Bottom of the lowest band, from local energies, in a tetragonal lattice with space group P4bm

A particle in the infinite continuum has H = −∇² + V, where

V = −0.2 C₁ + 0.4 C₂ − 0.2 C₃
C₁ = cos z
C₂ = sin z
C₃ = sin 2x sin y cos z − sin x sin 2y cos z

The coordinates are the phases bᵢ·r of the cell's reciprocal basis, so ∇² = ∂x² + ∂y² + 0.75∂z², with energies in units of ħ²b₁²/2m. Reciprocal vectors G = (h, j, l) have integer entries, and |G|² = h² + j² + 0.75l². Bound the least energy E₀, which is measured from V's mean.

Bounds are rounded outwards (lower ones down, upper ones up). Percentages come from the printed numbers.

Term by term V ≥ −(0.2×1 + 0.4×1 + 0.2×2) = −1, and subdividing the cell proves V ≥ v = −0.647. To improve on E₀ ≥ −0.647, write H = (∇ + ∇S)†·(∇ + ∇S) + ε, with S real and periodic. Here ε = V + ∇²S − |∇S|² is the local energy of exp(−S). The first term is nonnegative and annihilates exp(−S), so min ε ≤ E₀ ≤ max ε (Barta).

Build S from C₁, C₂ and C₃. Each symmetrized wave C below has −∇²C = tC, so its coefficient in ∇Cᵢ·∇Cⱼ is that in CᵢCⱼ times (tᵢ + tⱼ − t)/2.

wave | t | size at most
C₁ | 0.75 | 1
C₂ | 0.75 | 1
C₃ | 5.75 | 2
C₄ = cos x cos y | 2 | 1
C₅ = cos 2z | 3 | 1
C₆ = sin 2z | 3 | 1
C₇ = cos 2x + cos 2y | 4 | 2
C₈ = sin 2x sin y − sin x sin 2y | 5 | 2
C₉ = cos x cos y cos 2z | 5 | 1
C₁₀ = cos 2x cos 2z + cos 2y cos 2z | 7 | 2
C₁₁ = sin 2x sin y cos 2z − sin x sin 2y cos 2z | 8 | 2
C₁₂ = sin 2x sin y sin 2z − sin x sin 2y sin 2z | 8 | 2
C₁₃ = cos 3x cos y + cos x cos 3y | 10 | 2
C₁₄ = cos 3x cos y cos 2z + cos x cos 3y cos 2z | 13 | 2
C₁₅ = cos 4x + cos 4y | 16 | 2
C₁₆ = cos 3x cos 3y | 18 | 1
C₁₇ = cos 4x cos 2z + cos 4y cos 2z | 19 | 2
C₁₈ = cos 4x cos 2y + cos 2x cos 4y | 20 | 2
C₁₉ = cos 3x cos 3y cos 2z | 21 | 1
C₂₀ = cos 4x cos 2y cos 2z + cos 2x cos 4y cos 2z | 23 | 2

C₁² = 1/2 + (1/2) C₅, so |∇C₁|² = 3/8 − (3/8) C₅
C₁C₂ = (1/2) C₆, so ∇C₁·∇C₂ = −(3/8) C₆
C₁C₃ = (1/2) C₈ + (1/2) C₁₁, so ∇C₁·∇C₃ = (3/8) C₈ − (3/8) C₁₁
C₂² = 1/2 − (1/2) C₅, so |∇C₂|² = 3/8 + (3/8) C₅
C₂C₃ = (1/2) C₁₂, so ∇C₂·∇C₃ = −(3/8) C₁₂
C₃² = 1/4 − (1/4) C₄ + (1/4) C₅ − (1/8) C₇ − (1/4) C₉ − (1/8) C₁₀ + (1/4) C₁₃ + (1/4) C₁₄ − (1/8) C₁₅ − (1/4) C₁₆ − (1/8) C₁₇ + (1/8) C₁₈ − (1/4) C₁₉ + (1/8) C₂₀, so |∇C₃|² = 23/16 − (19/16) C₄ + (17/16) C₅ − (15/32) C₇ − (13/16) C₉ − (9/32) C₁₀ + (3/16) C₁₃ − (3/16) C₁₄ + (9/32) C₁₅ + (13/16) C₁₆ + (15/32) C₁₇ − (17/32) C₁₈ + (19/16) C₁₉ − (23/32) C₂₀

For S = s₁C₁ + s₂C₂ + s₃C₃, ε has mean −0.375 s₁² − 0.375 s₂² − 1.4375 s₃², and its terms include C₁ times −0.2 − 0.75 s₁, C₂ times 0.4 − 0.75 s₂ and C₃ times −0.2 − 5.75 s₃.

The coefficients −4/15, 8/15 and −4/115 would make ∇²S cancel V. Tuned for a term-by-term estimate, S = −0.26 C₁ + 0.33 C₂ − 0.035 C₃ gives
ε = −0.0679484375 − 0.005 C₁ + 0.1525 C₂ + 0.00125 C₃ + 0.0014546875 C₄ − 0.0167890625 C₅ − 0.06435 C₆ + 0.00057421875 C₇ − 0.006825 C₈ + 0.0009953125 C₉ + 0.00034453125 C₁₀ + 0.006825 C₁₁ − 0.0086625 C₁₂ − 0.0002296875 C₁₃ + 0.0002296875 C₁₄ − 0.00034453125 C₁₅ − 0.0009953125 C₁₆ − 0.00057421875 C₁₇ + 0.00065078125 C₁₈ − 0.0014546875 C₁₉ + 0.00088046875 C₂₀.
The waves add up to at most 0.2984 in size, so E₀ ≥ −0.367.

Tuned for the true minimum, S = −0.18 C₁ + 0.36 C₂ − 0.033 C₃ gives
ε = −0.0623154375 − 0.065 C₁ + 0.13 C₂ − 0.01025 C₃ + 0.0012931875 C₄ − 0.0376070625 C₅ − 0.0486 C₆ + 0.00051046875 C₇ − 0.004455 C₈ + 0.0008848125 C₉ + 0.00030628125 C₁₀ + 0.004455 C₁₁ − 0.00891 C₁₂ − 0.0002041875 C₁₃ + 0.0002041875 C₁₄ − 0.00030628125 C₁₅ − 0.0008848125 C₁₆ − 0.00051046875 C₁₇ + 0.00057853125 C₁₈ − 0.0012931875 C₁₉ + 0.00078271875 C₂₀.
At (π/2, π/2, 0), ε ≈ −0.171, and subdivision proves −0.182 ≤ ε ≤ 0.16 everywhere.

Since min ε is concave in S, it can be maximized numerically, and then proved by subdivision. The listed waves join S in order of their terms' sizes in the last ε above. The shortfall is measured from the upper end of −0.11909 ≤ E₀ ≤ −0.11908, which Ritz's method and a Schur complement give in 509 fully symmetric functions (the ground state is positive, so it has that symmetry).

waves in S | rounded coefficients of C₁, C₂, C₃ | E₀ ≥ | relative shortfall | time
C₁, C₂ and C₃ | −0.18, 0.36, −0.033 | −0.1797 | 51% | 90 ms
+ C₅, C₆ | −0.23, 0.45, −0.034 | −0.1426 | 20% | 0.2 s
+ C₈, C₁₁, C₁₂ | −0.23, 0.45, −0.034 | −0.1348 | 13% | 0.5 s
+ C₄, C₇, C₁₈, C₁₉, C₂₀ | −0.23, 0.45, −0.034 | −0.1331 | 12% | 0.7 s
+ C₉, C₁₀, C₁₃, C₁₄, C₁₅, C₁₆, C₁₇ | −0.23, 0.45, −0.034 | −0.1319 | 11% | 0.7 s
+ 20 more from the previous row's ε | −0.25, 0.49, −0.035 | −0.1205 | 1.2% | 1.3 s

Add one wave to C₁, C₂ and C₃ and optimize again, for six of the 17 others. C₅ with a rounded coefficient of −0.0098 gives E₀ ≥ −0.1749 (removing 7.9% of the shortfall), C₆ with −0.017 gives −0.1612 (31%), C₈ with −0.0017 gives −0.1706 (15%) and C₁₂ with −0.0020 gives −0.1709 (15%). C₁₁ and C₂₀ each remove little or nothing.

Second-order perturbation theory gives −0.2²×(1/2)/0.75 − 0.4²×(1/2)/0.75 − 0.2²×(1/4)/5.75 ≈ −0.1351, which is provably too low, by about 13% of |E₀|.